Zero-point energy of ¹⁴N³⁵Cl⁺ from local energies

The ²Π state of ¹⁴N³⁵Cl⁺, not rotating and with electron spin ignored, is modelled in cm⁻¹ on the whole line by

H = −14.18 d²/dx² + V, V = 23180y² + 7000y³ + 2800y⁴, y = 1 − e⁻ˣ < 1.

Here x = 2.9(r − 1.495) for a bond length r in Å, and the reduced mass 9.999 u gives the kinetic coefficient K = 14.18. V was fitted to B3LYP/def2-TZVPP energies from 1.31 to 1.81 Å (rms error 10 cm⁻¹ about its unrounded minimum) and made to keep a single well outside that range; the rounded numbers define H.

Enclose the lowest eigenvalue E₀, and test the spectroscopic formulas for ¹⁴N³⁵Cl⁺ against it. All claims are about this model, not about experiment.

Bounds, including any figure marked "at least", are rounded outwards (lower ones down, upper ones up). Slacks and percentages come from the printed numbers.

Expanding, V = 23180(x² − 0.698x³ + 0.2512x⁴ + …). Perturbation theory then gives levels Y₀₀ + ωₑ(v + ½) − ωₑxₑ(v + ½)², with ωₑ = 2√(14.18·23180) = 1146.6340, ωₑxₑ = 7.6121 and Dunham's constant Y₀₀ = −0.1758.

A Morse curve D(y − η)² has levels (2v + 1)√(KD)(1 − η) − K(v + ½)². With D = 18944 and η = −0.0046, V minus that curve is about −0.4009 − 174.3y + 4236y² + 7000y³ + 2800y⁴, which is at least −2.14 (lowest at y = 0.020). So

E₀ ≥ √(14.18·18944)·1.0046 − 14.18/4 − 2.14 ≥ 514.9.

For A = d/dx + W(y), H = K A†A + U with U = V − KW² + K(1 − y)dW/dy, so E₀ ≥ min U. A linear W repeats the Morse comparison. A term wy² in W would cancel the 7000y³ at w ≈ 6.11, and keeps U bounded below for |w| < √(2800/14.18) = 14.1. Take

W = −0.3492 + 40.38y + 6.07y²,
U ≈ 570.859 − 0.5475y − 53.15y² + 48.78y³ + 2278y⁴.

U has minima 570.543 at y = −0.114 and 570.549 at y = 0.103, so E₀ ≥ 570.54. That removes 99% of the Morse bound's slack. It is still 0.71 under the best upper bound below, 571.253302. In an uncertified grid solution the discarded K⟨A†A⟩ accounts for 0.0029 cm⁻¹, and the rest is the mean of U above the bound.

From above, take φ = exp(−40.12x − 40.4e⁻ˣ). Integrating by parts, 80.8⟨yⁿ⁺¹⟩ = (0.56 − n)⟨yⁿ⟩ + n⟨yⁿ⁻¹⟩, so ⟨y⟩ = 0.006931, ⟨y²⟩ = 0.0123385, ⟨y³⟩ = −4.83×10⁻⁵ and ⟨y⁴⟩ = 0.0004596. The kinetic energy is 14.18·40.12/2, and

E₀ ≤ ⟨H⟩ ≈ 284.451 + 286.006 − 0.338 + 1.287, at most 571.41.

The local energy Hφ/φ ≈ 571.76 − 252.1y + 35.97y² + 7000y³ + 2800y⁴ has variance σ² = 522.29. Also V ≥ 19200(y + 0.013)² − 18, which puts E₁ above 1535. Temple's inequality, E₀ ≥ ⟨H⟩ − σ²/(E₁ − ⟨H⟩), then lowers ⟨H⟩ by 522.29/(1535 − 571.41) ≈ 0.542, to E₀ ≥ 570.86.

Now multiply φ by a polynomial F(y). Any positive ψ gives Barta's bound E₀ ≥ min Hψ/ψ, which is the factorization with W = −ψ′/ψ; a linear program chooses F for it. Temple's bound uses the F of lowest energy (Ritz's). Each slack is the distance below 571.253302, relative to the anharmonic shift |E₀ − ωₑ/2| = 2.06.

degree ≤ | Barta | slack | Temple | slack | Ritz (upper) | time
0 | −10366.8 | 531000% | 570.86 | 19% | 571.41 | 300 ms
2 | −1611.2 | 106000% | 570.88 | 18% | 571.41 | 300 ms
4 | 565.6 | 274% | 571.2509 | 0.12% | 571.25371 | 400 ms
6 | 570.90 | 17% | 571.253240 | 0.0030% | 571.253311 | 1.1 s
8 | 571.2443 | 0.44% | 571.253299 | 0.00015% | 571.253302 | 1.4 s

Barta's certificate for degree ≤ 6 is F = 1 + 0.07073y + 0.0434y² − 2.0089y³ − 2.1y⁴ − 0.7y⁵ + 4.2y⁶. Its local energy dips to 6981 at y = −1.467, 570.913 at y = −0.247, 570.912 at y = −0.040, 570.909 at y = 0.143 and 9649 at y = 0.934, while φ has an rms width of 0.11 in y. Sturm's theorem shows that neither F nor (H − 570.9)(Fφ)/φ has a root with y ≤ 1.

Barta's bound passes Temple's for φ alone at degree 6. For ¹⁴N³⁵Cl⁺ the best enclosure is 571.253299 ≤ E₀ ≤ 571.253302 cm⁻¹. Hence ωₑ/2 = 573.32 is too high by at least 2.0, ωₑ/2 − ωₑxₑ/4 = 571.414 is too high by at least 0.16 and ωₑ/2 − ωₑxₑ/4 + Y₀₀ = 571.2382 is too low by at least 0.015.

Gaps and ratios use the printed bounds unless stated. Intermediate decimals and uncertified values are each rounded from full precision. The final lower bound is the table's at degree 8, and the worked certificates are lower rungs.